Contact forces on a line: energy bounds for AABBC with masses 2 : 3 : 3

Particles on a continuous line, at zero total momentum, have H = Σpᵢ²/2mᵢ − Σgᵢⱼ δ(xᵢ − xⱼ), with ħ = 1, masses m_A = 2, m_B = 3 and m_C = 3, and couplings g_AA = 0, g_AB = 4, g_AC = 1, g_BB = 0 and g_BC = 1. Like particles are bosons. Bound the bottom E of the spectrum of AABBC, and test its stability.

Bounds given as decimals are rounded outwards (lower ones down, upper ones up), and decimal values of ε down. Percentages come from the printed numbers.

Pairs. If the kinetic energy is shared out as Σaᵢⱼpᵢⱼ², with pᵢⱼ conjugate to xᵢ − xⱼ, each attractive pair contributes at least −g²/4a. With μ the reduced mass, the naive a = 1/(8μ) drops the pairs' overall motion, and Hall and Post's a = (mᵢ + mⱼ)/(2μΣm) does not. Their optimized version also mixes spectators' momenta into each pᵢⱼ (particles are numbered alphabetically). Percentages are gaps to the best upper bound, relative to its size.
The attractive pairs AB, AC and BC get a = (5/48, 5/48, 1/12) and E ≥ 4 × (−192/5) + 2 × (−12/5) + 2 × (−3) = −822/5 (188%), or a = (25/156, 25/156, 2/13) and E ≥ 4 × (−624/25) + 2 × (−39/25) + 2 × (−13/8) ≥ −106.21 (86%). With p₁₃ = (p₁ − p₃)/2 − (10/71)p₂ + (3/142)p₄ − (9/142)p₅, p₁₅ = (p₁ − p₅)/2 + (16/123)p₂ + (43/246)(p₃ + p₄) and p₃₅ = (p₃ − p₅)/2 + (13/57)(p₁ + p₂) + (10/57)p₄, the shares can be a = (0.28816, 0.096422, 0.090100), rounded down, and E ≥ −66.26 (16%).

Orderings. Cut space into the orderings of the particles, and split each contact's g into shares y and y′ for the two orderings that meet there. In one ordering, give the particles numbers u that step up by y from left to right. Completing the squares |∂ᵢΨ + 2mᵢuᵢΨ|², with Σmu shifted to 0, absorbs those shares and leaves the energy ε = −2[Σmu² − (Σmu)²/Σm], so E ≥ min ε. One choice is y = g/2. Another is Barta's, 2mᵢuᵢ = −∂ᵢ ln ψ for ψ = exp(−Σκᵢⱼ|xᵢ − xⱼ|) with κ = μg, and then ε is ψ's local energy. Mirror images are counted together.
Here κ = 0 (AA), 24/5 (AB), 6/5 (AC), 0 (BB) and 3/2 (BC).
ordering | ε for y = g/2 | 2mu from ψ | its ε
AABBC | −27 | −54/5, −54/5, 81/10, 81/10, 27/5 | −1701/20
AABCB | −489/13 | −54/5, −54/5, 81/10, 12/5, 111/10 | −363/4
AACBB | −63/13 | −54/5, −54/5, −3/5, 111/10, 111/10 | −1989/20
ABABC | −1943/13 | −54/5, −3/2, −6/5, 81/10, 27/5 | −45.69
ABACB | −1061/13 | −54/5, −3/2, −6/5, 12/5, 111/10 | −51.39
ABBAC | −791/13 | −54/5, −3/2, −3/2, 42/5, 27/5 | −52.41
ABBCA | −279/13 | −54/5, −3/2, −3/2, 3, 54/5 | −60.57
ABCAB | −837/13 | −54/5, −3/2, 0, 6/5, 111/10 | −50.43
ABCBA | −53 | −54/5, −3/2, 0, 3/2, 54/5 | −59.07
ACABB | −551/13 | −54/5, −3, −42/5, 111/10, 111/10 | −89.37
ACBAB | −1215/13 | −54/5, −3, 3/2, 6/5, 111/10 | −51.93
BAABC | −999/13 | −111/10, −6/5, −6/5, 81/10, 27/5 | −741/20
BAACB | −405/13 | −111/10, −6/5, −6/5, 12/5, 111/10 | −171/4
BABAC | −2111/13 | −111/10, −6/5, −3/2, 42/5, 27/5 | −43.77
BACAB | −77 | −111/10, −6/5, 0, 6/5, 111/10 | −41.79
BBAAC | −423/13 | −111/10, −111/10, 42/5, 42/5, 27/5 | −81.21
Halving is limited by BABAC, where u = (0, 2, 4, 6, 13/2) and E ≥ −2[1019/4 − (95/2)²/13] = −2111/13 (185%). Barta's choice is limited by AACBB, and gives E ≥ −1989/20 (74%).

Best shares. Maximizing min ε, with y + y′ ≥ g at each contact, is a convex problem, whose solution is rounded here. The last column compares its multipliers with the orderings' probabilities in the best one-term trial state, each rounded so that they add up to 1.
ordering | y | ε | probability
AABBC | 0, 3.26, 0, −0.08 | −57.93 | 0.085 / 0.072
AABCB | 0, 3.08, −0.46, 1.08 | −57.91 | 0.052 / 0.039
AACBB | 0, 2.01, 1.46, 0 | −57.83 | 0.036 / 0.028
ABABC | 2.06, 0.74, 1.56, −0.34 | −58.14 | 0.095 / 0.103
ABACB | 1.9, 0.92, 0.48, 1.34 | −57.80 | 0.057 / 0.055
ABBAC | 2.45, 0, 2.44, −0.98 | −57.69 | 0.101 / 0.110
ABBCA | 2.6, 0, 0.69, 1.98 | −57.67 | 0.068 / 0.064
ABCAB | 2.08, 0.52, 0.52, 1.64 | −57.65 | 0.060 / 0.059
ABCBA | 2.36, 0.31, 0.31, 2.36 | −58.19 | 0.036 / 0.032
ACABB | 1.6, −1.01, 3.09, 0 | −58.13 | 0.050 / 0.039
ACBAB | 1.87, 0.48, 0.91, 1.4 | −57.76 | 0.059 / 0.059
BAABC | 1.94, 0, 2.02, −0.47 | −57.81 | 0.077 / 0.094
BAACB | 2.1, 0, 0.74, 1.47 | −58.05 | 0.045 / 0.050
BABAC | 1.55, 0.78, 1.98, −0.87 | −57.84 | 0.084 / 0.101
BACAB | 1.92, 0.26, 0.26, 1.92 | −57.57 | 0.024 / 0.027
BBAAC | 0, 3.22, 0, −0.6 | −57.96 | 0.071 / 0.068
So E ≥ −58.19, and with six decimals in y, E ≥ −57.87 (1.4%, 0.1 s).

Upper bounds. The state exp(−Σ c × gap between neighbours) is continuous if each rate c depends only on the two groups that the gap separates, and an ordering then has weight Π1/c, as does its mirror image.
Barta's ψ has c = 54/5 (A|ABBC), 111/10 (B|AABC), 27/5 (C|AABB), 108/5 (AA|BBC), 123/10 (AB|ABC), 69/5 (AC|ABB), 111/5 (BB|AAC) and 27/2 (BC|AAB), and the weighted mean of its unrounded ε gives E ≤ −55.72. Rates (11, 12, 6.4, 20, 14, 14, 21, 15) give −56.60, and a sum of six such terms gives −57.06 (6.7 s).

Result. The same method bounds the fragments, whose energies are the break-up thresholds. For the whole cluster, −57.87 ≤ E ≤ −57.06. The thresholds obey E(AABB) ≥ −48.13, E(ABBC) ≥ −26.90, E(AABC) ≥ −25.39 and E(ABC) + E(AB) ≥ −22.00, and the rest are no lower than the last, so AABBC is stable by at least 8.9.